Raising a lower bound with cutting planes, one fixed square at a time: 3 electrons in 3 orbitals of nitrogen dioxide with its O1–N–O3 angle at 180°

Nitrogen dioxide (NO₂, SMILES O=N[O], with its heavy atoms numbered from the left), with its O1–N–O3 angle set to 180°. It lies along y. Bond lengths in Å: O1–N, N–O3 1.18. We keep 3 electrons in 3 localized ROHF/6-31G orbitals of the doublet, and freeze the other 20. Filled in the mean field: 1 = πx(O1–N). Half filled: 2 = πz*(O1–N–O3). Empty: 3 = πx*(O1–N–O3).

Let a_p and b_p remove an up and a down electron from orbital p, and E_pq = a_p†a_q + b_p†b_q. Then H = Σ h_pq E_pq + ½ Σ (pq|rs) (E_pq E_rs − δ_qr E_ps) is defined by these rounded integrals, with h_pq = h_qp and (pq|rs) = (qp|rs) = (rs|pq). Any others are set to zero. That can drop small repulsion integrals, apart from their mean field, which we add to h. With that and the rounding, this H is only a model of the active space. Energies are in millihartree.
h11 = −1731, h22 = −1306, h33 = −1241, h13 = −62
(11|11) = 634, (11|22) = 451, (11|33) = 488, (22|22) = 567, (22|33) = 526, (33|33) = 571
(12|12) = 11, (13|13) = 137, (23|23) = 21
(11|13) = 111, (22|13) = −51, (33|13) = −52
(12|23) = −5

E₀ is the lowest energy of this finite-basis H for N↑ = 2 up and N↓ = 1 down electrons. Write u_p = a_p†a_p and d_p = b_p†b_p for the occupations. ⟨H⟩ is linear in the moments, the expectation values of normal-ordered products, which make up the reduced density matrices (RDMs). As H is real, we can take the state to be real, so that a product and its adjoint have the same moment. Minimizing ⟨H⟩ over all values of the moments that meet a chosen set of necessary conditions is a semidefinite program, and gives a lower bound (the variational 2-RDM method, or bootstrap).

The N-representability conditions that we impose are:
- Sum rules: ⟨(N↑ − 2)X⟩ = ⟨(N↓ − 1)X⟩ = 0, where X is 1, a_p†a_q or b_p†b_q.
- Box bounds: a product of occupations has a moment between 0 and 1, and any other moment is within ±0.5.
- ⟨A†A⟩ ≥ 0 for each single operator A that is a product of one or two creators or annihilators.
- The square O†O has ⟨O†O⟩ ≥ 0 for every real combination O of the operators in a chosen basis, so that their moment matrix ⟨A†B⟩ is positive semidefinite. It has a block for each way of changing N↑ and N↓: a†a (with b†b and 1), a†b, b†a, aa, ba, bb, a†a†, a†b†, b†b†, a, b, a† and b†. Complete blocks give the P (pair), Q (hole pair) and G (particle–hole) conditions.

This H is small enough to diagonalize, so we do that first. To make a trial state, we take the main kets of the exact lowest state, and optimize and round their amplitudes. This trial state, which we don't normalize, gives an upper bound. In its kets, pq creates the singlet pair a_p†b_q† + a_q†b_p†, pp creates a_p†b_p†, and a lone p creates a_p†.
ψ = 100|11 2⟩ − 14|33 2⟩ − 5|13 2⟩ − 2|23 1⟩
Its energy is U ≈ −3262.328, and its correlation energy, counted from its first ket, is 19.3. The orbitals hold 1.96, 1.00 and 0.04 electrons. By the gap we mean U minus the lower bound, and by a gain or loss a rise or fall of the lower bound. We also solve with complete blocks beforehand, and use that bound and E₀ to judge our progress and decide when to stop.

We start with the operators that come nearest to annihilating ψ, those whose ⟨A†A⟩ in ψ is under 0.7 times its average over all states with this number and spin:
Block a†a: all but the constant, u1, u2, a3†a1, a3†a2, d1, b2†b1 and b3†b1
Block a†b: all but a3†b1
Block b†a: b1†a1, b1†a2, b1†a3, b2†a3, b3†a3
Block aa: a3a1, a3a2
Block ba: all but b1a1 and b1a2
Block a†b†: all but a3†b2† and a3†b3†
Block b†b†: b1†b2†, b1†b3†
Block a: a3
Block b: b2, b3
Block a†: a1†, a2†
Block b†: b1†
The bound is then −3390.0.

Instead of enlarging the basis, we now add cutting planes: single conditions ⟨O†O⟩ ≥ 0, in which O has up to 4 terms with fixed coefficients. The most violated cut on a few operators is the lowest eigenvector of their moment matrix at the minimizer. We also try 1 − θ times that matrix plus θ times the trial state's, which favours an O that nearly annihilates ψ. The eigenvectors are scaled and rounded to integers.

If the square averages to −v at the minimizer and to s in ψ, then moving the minimizer a fraction v/(v + s) of the way to ψ satisfies the cut. So its gain has the ceiling gap × v/(v + s). At each step we search all the operators, in the basis or not, for small sets that give a violated cut, and shortlist up to ten by cheap estimates that use ψ. We make their cuts for θ = 0, 0.5, 0.8 and 0.95, and discard any that the minimizer satisfies. We try the rest by solving again, and keep the best. Those that we show or work through are picked afterwards: the winner, and a random sample that favours cuts from the same set. Choices are made before rounding, and ties or very near ties are broken arbitrarily. Gains, losses and computed bounds follow from the rounded gaps, so a very small gain or loss shows as zero. Moments, matrix entries, weights and other diagnostics are each rounded from unrounded values, so they can disagree in the last digits, or show as zero when small. Numbers are computed in floating point unless they are called proved. Proved bounds are rounded outwards, and the windows between them come from the printed numbers, as do percentages. By the minimizer we mean the optimal moments, taken near their analytic centre if they aren't unique.

The dual solution is a certificate: it writes ⟨H⟩ as the bound plus nonnegative terms, such as weighted squares. A term's slack is its value in ψ, so the slacks add up to the gap and show where the bound, or ψ, falls short. In a tight certificate, an operator's square can therefore have a large weight only if the operator nearly annihilates ψ. A certificate's split into squares isn't unique, so squares that we quote in different places can come from different splits.

Step 1. The gap is 127.7. We try 24 cuts, and show 7.
Terms with most slack, taking at most one from each block: 274(0.5 + ⟨a1†b1†b3a3⟩) has 100.
The minimizer has ⟨a1†b1†b3a3⟩ = −0.5 (−0.14 in ψ; coefficient 274 in ⟨H⟩, counting every term with this moment). For A = b1†a3 and B = b3†a1,
⟨A†A⟩ = ⟨u3⟩ − ⟨u3d1⟩ = 0
⟨A†B⟩ = −⟨a1†b1†b3a3⟩ = 0.5, ⟨B†B⟩ = ⟨u1⟩ − ⟨u1d3⟩ = 1
In ψ, these entries are 0.0195; 0.137, 0.98.
θ | O | ⟨O†O⟩ | in ψ | ceiling | gain
0 | 2A − B | −1.0 | 0.51 | 85 | 68.5
0.5 | 3A − B | −2.0 | 0.33 | 110 | 64.7
0.8 | 4A − B | −3.0 | 0.20 | 120 | 54.6
0.95 | 6A − B | −5.0 | 0.04 | 127 | 40.5
0 | 2 a1†a3 + b3†b1 | −1.0 | 0.52 | 84 | 68.5
0.95 | 6 a1†b3 − a3†b1 | −5.0 | 0.03 | 127 | 114.2
0.8 | 4 a1†b1† + a3†b3† | −3.0 | 0.19 | 120 | 102.8
We keep the square of 6 a1†b3 − a3†b1. To see why a1†b3 and a3†b1 go together, note that a1†b3|33 2⟩ = −a3†b1|11 2⟩. These kets have amplitudes −14 and 100 in ψ, so they cancel in a1†b3 − 0.14 a3†b1. Its square averages to 0 in ψ, against 0.019 for a1†b3 alone.

Step 2. The gap is 13.51. We try 36 cuts, and show 9.
Slack in each block or other part of the certificate, leaving out any that rounds to zero: box bounds 10.2, single operators 1.3, a†a 0.3, a†b 0.2, cuts 0.6, b†a 0.1, aa 0.1, ba 0.2, a†b† 0.2, b†b† 0.1, b 0.1, a† 0.1.
Terms with most slack: 10(0.5 − ⟨a2†b1†b2a3⟩) has 4.8; 2.3(0.5 + ⟨d1a1†a3⟩) has 1.0.
The minimizer has ⟨b1†b3⟩ = 0.5 (−0.02 in ψ; coefficient −124 in ⟨H⟩) and ⟨a2†b1†b2a3⟩ = 0.5 (0.02 in ψ; coefficient −10 in ⟨H⟩). For A = a1†b1, B = a2†b2, C = a3†b1 and D = a3†b3,
⟨A†A⟩ = ⟨d1⟩ − ⟨u1d1⟩ = 0
⟨A†B⟩ = −⟨a1†b2†b1a2⟩ = 0, ⟨B†B⟩ = ⟨d2⟩ − ⟨u2d2⟩ = 0
⟨A†C⟩ = −⟨d1a1†a3⟩ = 0.5, ⟨B†C⟩ = −⟨a2†b1†b2a3⟩ = −0.5, ⟨C†C⟩ = ⟨d1⟩ − ⟨u3d1⟩ = 1
⟨A†D⟩ = −⟨a1†b3†b1a3⟩ = 0, ⟨B†D⟩ = −⟨a2†b3†b2a3⟩ = 0, ⟨C†D⟩ = ⟨b1†b3⟩ − ⟨u3b1†b3⟩ = 0.5, ⟨D†D⟩ = ⟨d3⟩ − ⟨u3d3⟩ = 0
In ψ, these entries are 0.0024; −0.001, 0.0004; 0.049, −0.02, 0.98; −0.0015, 0.0006, −0.03, 0.001.
θ | O | ⟨O†O⟩ | in ψ | ceiling | gain
0 | A − B − C + D | −2.0 | 0.90 | 9.3 | 4.00
0.5 | 2A − 2B + 2D − C | −5.0 | 0.83 | 11.6 | 5.50
0.8 | 3A − 3B + 2D − C | −7.0 | 0.71 | 12.3 | 7.00
0.95 | 8A − 6B + 2D − C | −15 | 0.3 | 13.2 | 5.63
0.8 | 4 b1†b2 + 3 a1†a2 − a3†a2 | −6.0 | 0.78 | 12.0 | 6.00
0.8 | 7 a2†a3 − b2†b1 | −6.0 | 0.73 | 12.0 | 4.29
0.8 | 7 b1†b2 − a3†a2 | −6.0 | 0.72 | 12.1 | 4.29
0.5 | 4 a2†b2 + a3†b1 | −3.0 | 0.83 | 10.6 | 3.75
0.95 | 18 a2†b2 − 3 a3†b3 + a3†b1 | −20 | 0.5 | 13.2 | 5.56
We keep the square of 3 a1†b1 − 3 a2†b2 + 2 a3†b3 − a3†b1.

Step 3. The gap is 6.51. We try 20 cuts, and show 7.
Slack by part: box bounds 2.5, single operators 1.4, a†a 0.3, a†b 0.1, cuts 1.3, b†a 0.1, aa 0.1, ba 0.2, a†b† 0.2, b†b† 0.1, b 0.1, a† 0.1.
Terms with most slack: 4.0(0.5 − ⟨a2†b1†b2a3⟩) has 1.9; the square of a1†b1 − a2†b2 + 0.67 a3†b3 − 0.33 a3†b1 with weight 9.0 has 0.7.
The minimizer has ⟨a2†b1†b2a3⟩ = 0.5 (0.02 in ψ; coefficient −10 in ⟨H⟩). For A = a2†a3 and B = b2†b1,
⟨A†A⟩ = ⟨u3⟩ − ⟨u2u3⟩ = 0
⟨A†B⟩ = ⟨a2†b1†b2a3⟩ = 0.5, ⟨B†B⟩ = ⟨d1⟩ − ⟨d1d2⟩ = 1
In ψ, these entries are 0.0004; 0.0195, 0.98.
θ | O | ⟨O†O⟩ | in ψ | ceiling | gain
0 | 2A − B | −1.0 | 0.90 | 3.4 | 1.00
0.5 | 4A − B | −3.0 | 0.83 | 5.1 | 1.50
0.8 | 7A − B | −6.0 | 0.73 | 5.8 | 1.72
0.95 | 18A − B | −17 | 0.4 | 6.4 | 1.89
0.5 | 4 b1†b2 − a3†a2 | −3.0 | 0.83 | 5.1 | 1.50
0.8 | 7 a2†b2 + a3†b1 | −6.0 | 0.72 | 5.8 | 1.72
0 | 2 a2†b1† − a3†b2† | −1.0 | 0.90 | 3.4 | 1.00
We keep the square of 18 a2†a3 − b2†b1. Since a2†a3 takes an electron from the nearly empty πx*(O1–N–O3), it nearly annihilates ψ, and its square averages to only 0.0004 there.

Step 4. The gap is 4.62. We try 16 cuts, and show 8.
Slack by part: box bounds 0.50, single operators 1.36, a†a 0.39, cuts 1.32, a†b 0.15, b†a 0.14, aa 0.08, ba 0.19, a†b† 0.21, b†b† 0.07, b 0.08, a† 0.08, b† 0.05.
The minimizer has ⟨d3⟩ = 0 (0.020 in ψ). For A = a1†b3 and B = a3†b1,
⟨A†A⟩ = ⟨d3⟩ − ⟨u1d3⟩ = 0
⟨A†B⟩ = −⟨a1†b1†b3a3⟩ = 0.0833, ⟨B†B⟩ = ⟨d1⟩ − ⟨u3d1⟩ = 1
In ψ, these entries are 0.019152; 0.1368, 0.9771.
θ | O | ⟨O†O⟩ | in ψ | ceiling | gain
0 | 10A − B | −0.67 | 0.16 | 3.7 | 2.61
0.5 | 8A − B | −0.33 | 0.014 | 4.4 | 3.24
0.95 | 22A − 3B | −2.0 | 0.01 | 4.6 | 3.53
0.95 | 7 a1†a3 + b3†b1 | −0.17 | 0.12 | 2.71 | 0.65
0.5 | 6 a1†b1 + 5 a1†b3 − a3†b1 | −1.0 | 0 | 4.6 | 0.00
0.5 | 8 b1†a3 − b3†a1 | −0.33 | 0.039 | 4.1 | 1.14
0.8 | 8 b3a3 + b1a1 | −0.33 | 0.014 | 4.4 | 1.74
0 | 10 a1†b1† + a3†b3† | −0.67 | 0.16 | 3.7 | 2.61
We keep the square of 22 a1†b3 − 3 a3†b1.

Step 5. The gap is 1.092. We try 20 cuts, and show 8.
Slack by part: box bounds 0.16, cuts 0.82, a†b 0.09, ba 0.01, a†b† 0.01.
Terms with most slack: the square of a1†b1 − a2†b2 + 0.67 a3†b3 − 0.33 a3†b1 with weight 9.0 has 0.71; 0.35(0.5 − ⟨a2†b1†b2a3⟩) has 0.17.
The minimizer has ⟨a2†b1†b2a3⟩ = 0.5 (0.02 in ψ; coefficient −10 in ⟨H⟩). For A = a2†b2 and B = a3†b1,
⟨A†A⟩ = ⟨d2⟩ − ⟨u2d2⟩ = 0.000
⟨A†B⟩ = −⟨a2†b1†b2a3⟩ = −0.5, ⟨B†B⟩ = ⟨d1⟩ − ⟨u3d1⟩ = 0.92
In ψ, these entries are 0.0004; −0.02, 0.98.
θ | O | ⟨O†O⟩ | in ψ | ceiling | gain
0 | 2A + B | −1.1 | 0.90 | 0.60 | 0.091
0.5 | 3A + B | −2.1 | 0.86 | 0.77 | 0.118
0.8 | 7A + B | −6.1 | 0.72 | 0.98 | 0.150
0.95 | 18A + B | −17 | 0.4 | 1.07 | 0.164
0.8 | 7 b1†b2 − a3†a2 | −6.1 | 0.72 | 0.98 | 0.149
0 | 2 b1†a3 + b2†a2 | −1.0 | 1.0 | 0.55 | 0.082
0.95 | 18 b2a3 − b1a2 | −17 | 0.4 | 1.07 | 0.164
0 | 2 a2†b1† − a3†b2† | −1.1 | 0.90 | 0.60 | 0.091
We keep the square of 18 a2†b2 + a3†b1.

Step 6. The gap is 0.928. We try 24 cuts, and show 7.
The minimizer has ⟨b1†b3⟩ = 0.07 (−0.02 in ψ; coefficient −124 in ⟨H⟩) and ⟨d1a1†a3⟩ = −0.10 (−0.05 in ψ; coefficient 222 in ⟨H⟩). For A = a1†b1, B = a3†b3 and C = a3†b1,
⟨A†A⟩ = ⟨d1⟩ − ⟨u1d1⟩ = 0.0020
⟨A†B⟩ = −⟨a1†b3†b1a3⟩ = −0.0018, ⟨B†B⟩ = ⟨d3⟩ − ⟨u3d3⟩ = 0.00161
⟨A†C⟩ = −⟨d1a1†a3⟩ = 0.0968, ⟨B†C⟩ = ⟨b1†b3⟩ − ⟨u3b1†b3⟩ = 0.0586, ⟨C†C⟩ = ⟨d1⟩ − ⟨u3d1⟩ = 0.9742
In ψ, these entries are 0.002443; −0.00147, 0.0009; 0.04886, −0.0293, 0.977.
θ | O | ⟨O†O⟩ | in ψ | ceiling | gain
0 | 6A + 4B − C | −0.64 | 0.66 | 0.46 | 0.323
0.5 | 10A + 5B − C | −1.5 | 0.41 | 0.73 | 0.011
0.8 | 15A + 5B − C | −2.3 | 0.16 | 0.87 | 0.000
0.95 | 21A + 6B − C | −3.3 | 0.02 | 0.92 | 0.000
0.95 | 20 b3†a3 + 6 b1†a1 + b3†a1 | −3.2 | 0.20 | 0.87 | 0.000
0 | 6 b1a3 − 4 b3a1 + b1a1 | −0.64 | 0.66 | 0.46 | 0.323
0.95 | 21 a1†b3† − 6 a3†b1† − a3†b3† | −3.3 | 0.02 | 0.92 | 0.000
We keep the square of 6 a1†b1 + 4 a3†b3 − a3†b1.

Step 7. The gap is 0.605. We try 21 cuts, and show 7.
Slack by part: a†a 0.01, cuts 0.52, a†b 0.05, ba 0.02, a†b† 0.01.
The minimizer has ⟨a1†b1†b3a3⟩ = −0.148 (−0.137 in ψ; coefficient 274 in ⟨H⟩). For A = a1†b1† and B = a3†b3†,
⟨A†A⟩ = 1 − ⟨u1⟩ − ⟨d1⟩ + ⟨u1d1⟩ = 0.022141
⟨A†B⟩ = ⟨a1†b1†b3a3⟩ = −0.147607, ⟨B†B⟩ = 1 − ⟨u3⟩ − ⟨d3⟩ + ⟨u3d3⟩ = 0.97421
In ψ, these entries are 0.019152; −0.13680, 0.97714.
θ | O | ⟨O†O⟩ | in ψ | ceiling | gain
0 | 13A + 2B | −0.037 | 0.032 | 0.32 | 0.035
0.5 | 27A + 4B | −0.15 | 0.047 | 0.46 | 0.051
0.8 | 7A + B | −0.0074 | 0.00039 | 0.57 | 0.066
0.95 | 20A + 3B | −0.089 | 0.039 | 0.42 | 0.046
0.8 | 40 a2†b2 + a3†b1 | −1.2 | 0.04 | 0.59 | 0.143
0.5 | 35 b2a3 − b1a2 | −0.90 | 0.090 | 0.55 | 0.127
0.95 | 40 a2†b1† − a3†b2† | −1.2 | 0.04 | 0.59 | 0.143
We keep the square of 40 a2†b2 + a3†b1. Note that a2†b2|23 1⟩ = a3†b1|11 2⟩. These kets have amplitudes −2 and 100 in ψ, so they cancel in a2†b2 + 0.02 a3†b1. Its square averages to 0 in ψ, against 0.00039 for a2†b2 alone.

Step 8. The gap is 0.462. We try 24 cuts, and show 7.
Terms with most slack: the square of a1†b1 + 0.67 a3†b3 − 0.17 a3†b1 with weight 18 has 0.33; the square of a1†b3 − 0.17 a3†b1 with weight 96 has 0.07.
The minimizer has ⟨b1†b3⟩ = 0.04 (−0.02 in ψ; coefficient −124 in ⟨H⟩). For A = a1†b1, B = a3†b3 and C = a3†b1,
⟨A†A⟩ = ⟨d1⟩ − ⟨u1d1⟩ = 0.00202
⟨A†B⟩ = −⟨a1†b3†b1a3⟩ = −0.0018, ⟨B†B⟩ = ⟨d3⟩ − ⟨u3d3⟩ = 0.0016
⟨A†C⟩ = −⟨d1a1†a3⟩ = 0.060, ⟨B†C⟩ = ⟨b1†b3⟩ − ⟨u3b1†b3⟩ = 0.033, ⟨C†C⟩ = ⟨d1⟩ − ⟨u3d1⟩ = 0.97
In ψ, these entries are 0.002443; −0.001466, 0.00088; 0.048857, −0.029314, 0.9771.
θ | O | ⟨O†O⟩ | in ψ | ceiling | gain
0 | 10A + 8B − C | −0.74 | 0.54 | 0.267 | 0.000
0.5 | 15A + 9B − C | −1.3 | 0.26 | 0.39 | 0.080
0.8 | 20A + 10B − C | −1.8 | 0.09 | 0.44 | 0.000
0.95 | 25A + 11B − C | −2.3 | 0.01 | 0.46 | 0.000
0 | 13 a1†b3 − 2 a3†b1 | −0.037 | 0.032 | 0.248 | 0.036
0.95 | 16 a1†b3 + 13 a3†b3 − 2 a3†b1 | −3.8 | 0.02 | 0.46 | 0.000
0.8 | 7 b3a3 + b1a1 | −0.0074 | 0.00039 | 0.44 | 0.068
We keep the square of 15 a1†b1 + 9 a3†b3 − a3†b1. Note that a1†b1|13 2⟩ = −a3†b1|11 2⟩. These kets have amplitudes −5 and 100 in ψ, so they cancel in a1†b1 − 0.05 a3†b1. Its square averages to 0 in ψ, against 0.0024 for a1†b1 alone.

Step 9. The gap is 0.382. We try 26 cuts, and show 7.
The minimizer has ⟨b1†b3⟩ = 0.5 (−0.02 in ψ; coefficient −124 in ⟨H⟩). For A = a3†b3, B = a1†b1 and C = a3†b1,
⟨A†A⟩ = ⟨d3⟩ − ⟨u3d3⟩ = 0.0015
⟨A†B⟩ = −⟨a1†b3†b1a3⟩ = −0.0018, ⟨B†B⟩ = ⟨d1⟩ − ⟨u1d1⟩ = 0.002
⟨A†C⟩ = ⟨b1†b3⟩ − ⟨u3b1†b3⟩ = 0.493, ⟨B†C⟩ = −⟨d1a1†a3⟩ = −0.26, ⟨C†C⟩ = ⟨d1⟩ − ⟨u3d1⟩ = 0.97
In ψ, these entries are 0.0009; −0.00147, 0.00244; −0.0293, 0.049, 0.98.
θ | O | ⟨O†O⟩ | in ψ | ceiling | gain
0 | 2A − B − C | −1.5 | 1.2 | 0.212 | 0.115
0.5 | 3A − B − C | −2.5 | 1.3 | 0.251 | 0.137
0.8 | 10A + B − C | −8.3 | 1.5 | 0.32 | 0.175
0.95 | 30A + 26B − C | −15 | 0.4 | 0.37 | 0.210
0.5 | 3 b1†b3 + a1†a3 − u2 | −2.3 | 1.4 | 0.237 | 0.126
0.8 | 9 a3†b3 − a3†b1 | −7.8 | 1.6 | 0.32 | 0.173
0 | 2 a3†b1† + a3†b3† | −1.0 | 1.1 | 0.182 | 0.099
We keep the square of 30 a3†b3 + 26 a1†b1 − a3†b1.

Step 10. The gap is 0.172. We try 22 cuts, and show 6.
Slack by part: a†a 0.004, cuts 0.137, a†b 0.019, ba 0.007, a†b† 0.005.
The minimizer has ⟨a1†b1†b3a3⟩ = −0.148 (−0.137 in ψ; coefficient 274 in ⟨H⟩). For A = b3a3 and B = b1a1,
⟨A†A⟩ = ⟨u3d3⟩ = 0.022138
⟨A†B⟩ = ⟨a1†b1†b3a3⟩ = −0.147587, ⟨B†B⟩ = ⟨u1d1⟩ = 0.97408
In ψ, these entries are 0.019152; −0.13680, 0.97714.
θ | O | ⟨O†O⟩ | in ψ | ceiling | gain
0 | 13A + 2B | −0.037 | 0.032 | 0.092 | 0.038
0.5 | 27A + 4B | −0.15 | 0.047 | 0.131 | 0.054
0.8 | 7A + B | −0.0074 | 0.00039 | 0.163 | 0.069
0.95 | 20A + 3B | −0.089 | 0.039 | 0.120 | 0.049
0.8 | 7 a1†b3 − a3†b1 | −0.0074 | 0.00039 | 0.163 | 0.070
0.8 | 7 a1†b1† + a3†b3† | −0.0074 | 0.00039 | 0.163 | 0.070
We keep the square of 7 a1†b3 − a3†b1.

Step 11. The gap is 0.102. We try 17 cuts, and show 5.
Slack by part: a†a 0.004, cuts 0.067, a†b 0.019, ba 0.007, a†b† 0.005.
Terms with most slack: the square of a1†b1 + 0.6 a3†b3 − 0.07 a3†b1 with weight 40 has 0.046; the square of a3†b3 − 0.72 a2†b2 + 0.6 a1†b1 + 0.03 a1†b3 with weight 59 has 0.019.
The minimizer has ⟨b1†b3⟩ = −0.0253 (−0.0225 in ψ; coefficient −124 in ⟨H⟩) and ⟨d1a1†a3⟩ = −0.055 (−0.049 in ψ; coefficient 222 in ⟨H⟩). For A = a1†b1, B = a1†b3 and C = a3†b1,
⟨A†A⟩ = ⟨d1⟩ − ⟨u1d1⟩ = 0.0019
⟨A†B⟩ = ⟨b1†b3⟩ − ⟨u1b1†b3⟩ = 0.0060, ⟨B†B⟩ = ⟨d3⟩ − ⟨u1d3⟩ = 0.0190
⟨A†C⟩ = −⟨d1a1†a3⟩ = 0.055, ⟨B†C⟩ = −⟨a1†b1†b3a3⟩ = 0.1365, ⟨C†C⟩ = ⟨d1⟩ − ⟨u3d1⟩ = 0.98
In ψ, these entries are 0.002443; 0.00684, 0.01915; 0.048857, 0.1368, 0.9771.
θ | O | ⟨O†O⟩ | in ψ | ceiling | gain
0 | 7A + 5B − C | −0.17 | 0.002 | 0.101 | 0.030
0.8 | 13A + 9B − 2C | −0.59 | 0.008 | 0.101 | 0.029
0.95 | 20A + 14B − 3C | −1.4 | <0.01 | 0.102 | 0.029
0.8 | 19 a1†b1 − a3†b1 | −0.43 | 0.002 | 0.102 | 0.028
0.95 | 20 a1†b3† − a3†b3† | −0.46 | 0 | 0.102 | 0.029
We keep the square of 7 a1†b1 + 5 a1†b3 − a3†b1.

Step 12, showing only what we keep:
step | gap | θ | O | ⟨O†O⟩ | in ψ | ceiling | gain
12 | 0.072 | 0.8 | 17 a1†b3 + 14 a3†b3 − 2 a3†b1 | −0.80 | 0.002 | 0.072 | 0.036

With 12 cuts, the bound is −3262.364 and the gap is 0.036. We stop here, because the gap meets our target of 0.053. We did try 4 more cuts, which would have gained up to 0.023, but we leave them out. These are the cuts' weights in the final certificate, and what each is now worth:
step | gain when added | weight now | loss if removed now
1 | 114.2 | 0 | 0.000
2 | 7.00 | 0 | 0.000
3 | 1.89 | 0 | 0.000
4 | 3.53 | 0.92 | 0.394
5 | 0.164 | 0 | 0.000
6 | 0.323 | 0 | 0.000
7 | 0.143 | 0.12 | 0.147
8 | 0.080 | 0 | 0.000
9 | 0.210 | 0 | 0.000
10 | 0.070 | 10 | 0.076
11 | 0.030 | 0.43 | 0.065
12 | 0.036 | 0.071 | 0.036
Putting the cuts' terms into the basis instead (2 more operators), so that the solver can choose the coefficients, leaves a gap of 0.002.

For comparison, we can always take the most violated cut that we find, with θ = 0. That gives these cuts and gaps: a1†b1 + a1†b3 − a2†b2 − a3†b1 → 121.7; 2 a1†a3 − u2 + b3†b1 → 118.7; 3 a1†a3 − 3 d3 + 2 b3†b1 → 117.3; 2 a1†a3 + b3†b1 → 52.8; 2 a2†b2 − a1†b3 + a3†b1 → 51.5; 3 a1†b3 + a1†b1 − a2†b2 − a3†b1 → 47.8; 4 a1†a3 − u2 + b3†b1 → 46.9; 2 a1†b3 + 2 a2†b2 − a3†b1 → 39.2; 2 b1†b3 + 2 d3 + u1 + b3†b1 → 36.5; 3 a1†a3 + 3 d3 + b3†b1 → 34.4. After as many cuts, the search above had 0.102.

Completing every block, which gives all of P, Q and G, would leave a gap of 0.002. Adding the T1 and T2 conditions as well, ⟨O†O + OO†⟩ ≥ 0 for every cubic O, would leave 0.002.

For a proof in whole numbers, we take the conditions that we chose, and leave out operators or split blocks wherever that loses little. We then search for whole numbers near their sum-of-squares certificate for 400⟨H⟩, by lattice reduction and simulated annealing, having found nothing good enough for 40⟨H⟩ or 100⟨H⟩. Each Gram matrix Z below is given by its lower triangle. It is positive semidefinite, since in Gaussian elimination every pivot is positive, and so Σ Z_AB ⟨A†B⟩ ≥ 0.

b3†b2: 10590
b1†b2: 7603 6273
a2†a1: 5233 4400 3435
a1†a2: −697 −522 −348 54
Pivots: 10590, 814, 342, 7.0

a1†b1: 54129
a3†b3: 40068 33840
a2†b2: −4922 −8400 23301
a1†b3: −11192 −7685 1303 2478
Pivots: 54129, 4180, 17441, 24

a2†b3: 158332
a3†b2: −6031 3547
Pivots: 158332, 3317

b3a1: 20641
b2a2: −7233 11547
b1a3: −9297 −2000 8921
b3a3: −1183 2369 −1212 720
Pivots: 20641, 9012, 1666, 8.9

a3†b1†: 115154
a1†b3†: 104165 99858
a1†b1†: 63603 59581 35912
Pivots: 115154, 5633, 38

Single squares, with |O|² = O†O: 234878|a1†b2|² + 363|22 a1†b3 − 3 a3†b1|² + 4143|7 a1†b3 − a3†b1|² + 50|40 a2†b2 + a3†b1|² + 171|7 a1†b1 + 5 a1†b3 − a3†b1|² + 29|17 a1†b3 + 14 a3†b3 − 2 a3†b1|²
Sum rules: (N↑ − 2)(−299942 + 58793 u1 − 36806 a1†a3 + 120696 u2 + 81304 u3 + 78872 d1 − 40800 b1†b3 + 213674 d2 + 267204 d3) + (N↓ − 1)(−453845 + 201330 u1 − 40800 a1†a3 + 101528 u2 − 3698 d1 − 21594 b1†b3 + 68463 d2 + 26599 d3)
Subtract the averages of all these from 400⟨H⟩. For example, these coefficients of 400⟨H⟩ split as follows:
⟨a1†a3⟩: −49600 = −127206 (a†b†) + 77606 (sum rules)
⟨b1†b3⟩: −49600 = 10346 (single squares) − 22384 (a†b) − 119162 (a†b†) + 81600 (sum rules)
⟨u1b1†b3⟩: 88800 = −11970 (single squares) + 22384 (a†b) + 119162 (a†b†) − 40800 (sum rules) + 24 (remainder)
⟨u2a1†a3⟩: −36800 = −36806 (sum rules) + 6 (remainder)
⟨d1a1†a3⟩: 88800 = 2394 (single squares) + 127206 (a†b†) − 40800 (sum rules)
⟨a1†b1†b3a3⟩: 109600 = 109600 (single squares)
⟨u2b1†b3⟩: −40800 = −40800 (sum rules)
The remainder is −1304653 − 288⟨u2⟩ + 204⟨d2⟩ + 22⟨d3⟩ + 303⟨u1u3⟩ − 6⟨u1d1⟩ + 274⟨u1d2⟩ + 3352⟨u2d2⟩ + 273⟨u3d2⟩ + 117508⟨d1d2⟩ + 117499⟨d1d3⟩ + 117528⟨d2d3⟩ + 24⟨u1b1†b3⟩ + 6⟨u2a1†a3⟩, which by the box bounds is at least −1304962.
So E₀ ≥ −1304962/400. The computed bound was −3262.364, so this shorter proof gives up 0.041.

With the trial state, we have proved −3262.405 ≤ E₀ ≤ −3262.327, a window of 0.078, or 0.40% of ψ's correlation energy. Our earlier diagonalization gave E₀ ≈ −3262.330, so the lower bound is off by 0.075 and the upper by 0.003.